Positive operators on two qubits: is AB + BA ≥ 0?

X, Y, Z are Pauli matrices, and a string is a product of them. Show that A and B are nonnegative, and decide whether AB + BA ≥ 0, as it would be for numbers.
  (a) A = 7 + 4X₂ − Z₁X₂ + Z₂; B = 4 − Z₁ − 3Y₁Y₂
  (b) A = 6 + X₂ + 3Z₁X₂ + 3Z₂; B = 3 − Z₁ + 2Y₁Y₂
  (c) A = 5 + 3X₂ + Z₁X₂ + 2Z₂; B = 2 − Z₁ + Y₁Y₂
  (d) A = 7 − 2X₂ + 3Z₁X₂ + 4Z₂; B = 4 − 2Z₁ − 2Y₁Y₂

Bounds are rounded outwards (lower ones down, upper ones up).

(a) A sum Σ aP of mutually anticommuting strings squares to Σ a², so it is at least −√(Σ a²). Splitting the terms into such groups,
  4X₂ + Z₂ ≥ −√(16 + 1) = −√17
  −Z₁X₂ ≥ −1
and A ≥ 6 − √17 ≥ 1.87. Likewise
  −Z₁ − 3Y₁Y₂ ≥ −√(1 + 9) = −√10
and B ≥ 4 − √10 ≥ 0.83. If A and B commuted, that would settle it. But AB − BA = −24iY₁Z₂ + 6iY₁X₂.

Anticommuting pairs drop out of the symmetric product: AB + BA = 56 − 16Z₁X₂ + 34X₂ + 6X₁Z₂ − 2Z₁Z₂ + 8Z₂ − 14Z₁ − 42Y₁Y₂. The question is whether M = AB + BA = 56 + 2H is nonnegative, where H = −8Z₁X₂ + 17X₂ + 3X₁Z₂ − Z₁Z₂ + 4Z₂ − 7Z₁ − 21Y₁Y₂.

Take the state (unnormalized, with Z = 1 on ↑):
  3|↑↑⟩ + 2|↑↓⟩ + 4|↓↑⟩ − 5|↓↓⟩ on sites 1 and 2, with ⟨Z₁⟩ = ⟨X₂⟩ = −14/27, ⟨Z₂⟩ = −2/27, ⟨X₁Z₂⟩ = 22/27, ⟨Y₁Y₂⟩ = 23/27, ⟨Z₁X₂⟩ = 26/27, ⟨Z₁Z₂⟩ = 7/27
This gives ⟨H⟩ = −8·(26/27) + 17·(−14/27) + 3·(22/27) − 7/27 + 4·(−2/27) − 7·(−14/27) − 21·(23/27) = −260/9 ≤ −28.8888. Then ⟨M⟩ = 56 + 2·(−260/9) = −16/9 ≤ −1.7777, so the inequality is false. M's least eigenvalue (uncertified) is about −1.817.

(b) Grouping the terms,
  3Z₁X₂ + 3Z₂ ≥ −√(9 + 9) = −3√2
  X₂ ≥ −1
and A ≥ 5 − 3√2 ≥ 0.75. Likewise
  −Z₁ + 2Y₁Y₂ ≥ −√(1 + 4) = −√5
and B ≥ 3 − √5 ≥ 0.76. But AB − BA = 4iY₁Z₂ − 12iY₁X₂.

Now AB + BA = 36 + 16Z₁X₂ + 12X₁Z₂ − 6Z₁Z₂ + 18Z₂ − 12Z₁ + 24Y₁Y₂. The question is whether M = AB + BA = 36 + 2H is nonnegative, where H = 8Z₁X₂ + 6X₁Z₂ − 3Z₁Z₂ + 9Z₂ − 6Z₁ + 12Y₁Y₂.

Take the state:
  3|↑↑⟩ − 7|↑↓⟩ + 2|↓↑⟩ + |↓↓⟩ on sites 1 and 2, with ⟨Z₁⟩ = 53/63, ⟨Z₂⟩ = −37/63, ⟨X₁Z₂⟩ = 26/63, ⟨Y₁Y₂⟩ = −34/63, ⟨Z₁X₂⟩ = −46/63, ⟨Z₁Z₂⟩ = −43/63
This gives ⟨H⟩ = 8·(−46/63) + 6·(26/63) − 3·(−43/63) + 9·(−37/63) − 6·(53/63) + 12·(−34/63) = −1142/63 ≤ −18.1269. Then ⟨M⟩ = 36 + 2·(−1142/63) = −16/63 ≤ −0.2539, so the inequality is false. M's least eigenvalue is about −0.267.

(c) Grouping the terms,
  3X₂ + 2Z₂ ≥ −√(9 + 4) = −√13
  Z₁X₂ ≥ −1
and A ≥ 4 − √13 ≥ 0.39. Likewise
  −Z₁ + Y₁Y₂ ≥ −√(1 + 1) = −√2
and B ≥ 2 − √2 ≥ 0.58. But AB − BA = 6iY₁Z₂ − 4iY₁X₂.

Now AB + BA = 20 − 2Z₁X₂ + 10X₂ + 2X₁Z₂ − 4Z₁Z₂ + 8Z₂ − 10Z₁ + 10Y₁Y₂. The question is whether M = AB + BA = 20 + 2H is nonnegative, where H = −Z₁X₂ + 5X₂ + X₁Z₂ − 2Z₁Z₂ + 4Z₂ − 5Z₁ + 5Y₁Y₂.

Take the state:
  4|↑↑⟩ − 6|↑↓⟩ + |↓↑⟩ + |↓↓⟩ on sites 1 and 2, with ⟨Z₁⟩ = 25/27, ⟨X₂⟩ = −23/27, ⟨Z₂⟩ = ⟨Y₁Y₂⟩ = ⟨Z₁Z₂⟩ = −10/27, ⟨X₁Z₂⟩ = 10/27, ⟨Z₁X₂⟩ = −25/27
This gives ⟨H⟩ = 25/27 + 5·(−23/27) + 10/27 − 2·(−10/27) + 4·(−10/27) − 5·(25/27) + 5·(−10/27) = −275/27 ≤ −10.1851. Then ⟨M⟩ = 20 + 2·(−275/27) = −10/27 ≤ −0.3703, so the inequality is false. M's least eigenvalue is about −0.396.

(d) Grouping the terms,
  3Z₁X₂ + 4Z₂ ≥ −√(9 + 16) = −5
  −2X₂ ≥ −2
and A ≥ 0. Likewise
  −2Z₁ − 2Y₁Y₂ ≥ −√(4 + 4) = −2√2
and B ≥ 4 − 2√2 ≥ 1.17. But AB − BA = 8iY₁Z₂ + 16iY₁X₂.

Now AB + BA = 56 + 32Z₁X₂ − 28X₂ − 12X₁Z₂ − 16Z₁Z₂ + 32Z₂ − 28Z₁ − 28Y₁Y₂. The question is whether M = AB + BA = 56 + 4H is nonnegative, where H = 8Z₁X₂ − 7X₂ − 3X₁Z₂ − 4Z₁Z₂ + 8Z₂ − 7Z₁ − 7Y₁Y₂.

Take the state:
  2|↑↑⟩ − |↑↓⟩ − 2|↓↑⟩ − 4|↓↓⟩ on sites 1 and 2, with ⟨Z₁⟩ = −3/5, ⟨X₂⟩ = 12/25, ⟨Z₂⟩ = −9/25, ⟨X₁Z₂⟩ = −16/25, ⟨Y₁Y₂⟩ = 4/5, ⟨Z₁X₂⟩ = −4/5, ⟨Z₁Z₂⟩ = 3/5
This gives ⟨H⟩ = 8·(−4/5) − 7·(12/25) − 3·(−16/25) − 4·(3/5) + 8·(−9/25) − 7·(−3/5) − 7·(4/5) = −14.52. Then ⟨M⟩ = 56 + 4·(−14.52) = −2.08, so the inequality is false. M's least eigenvalue is about −2.318.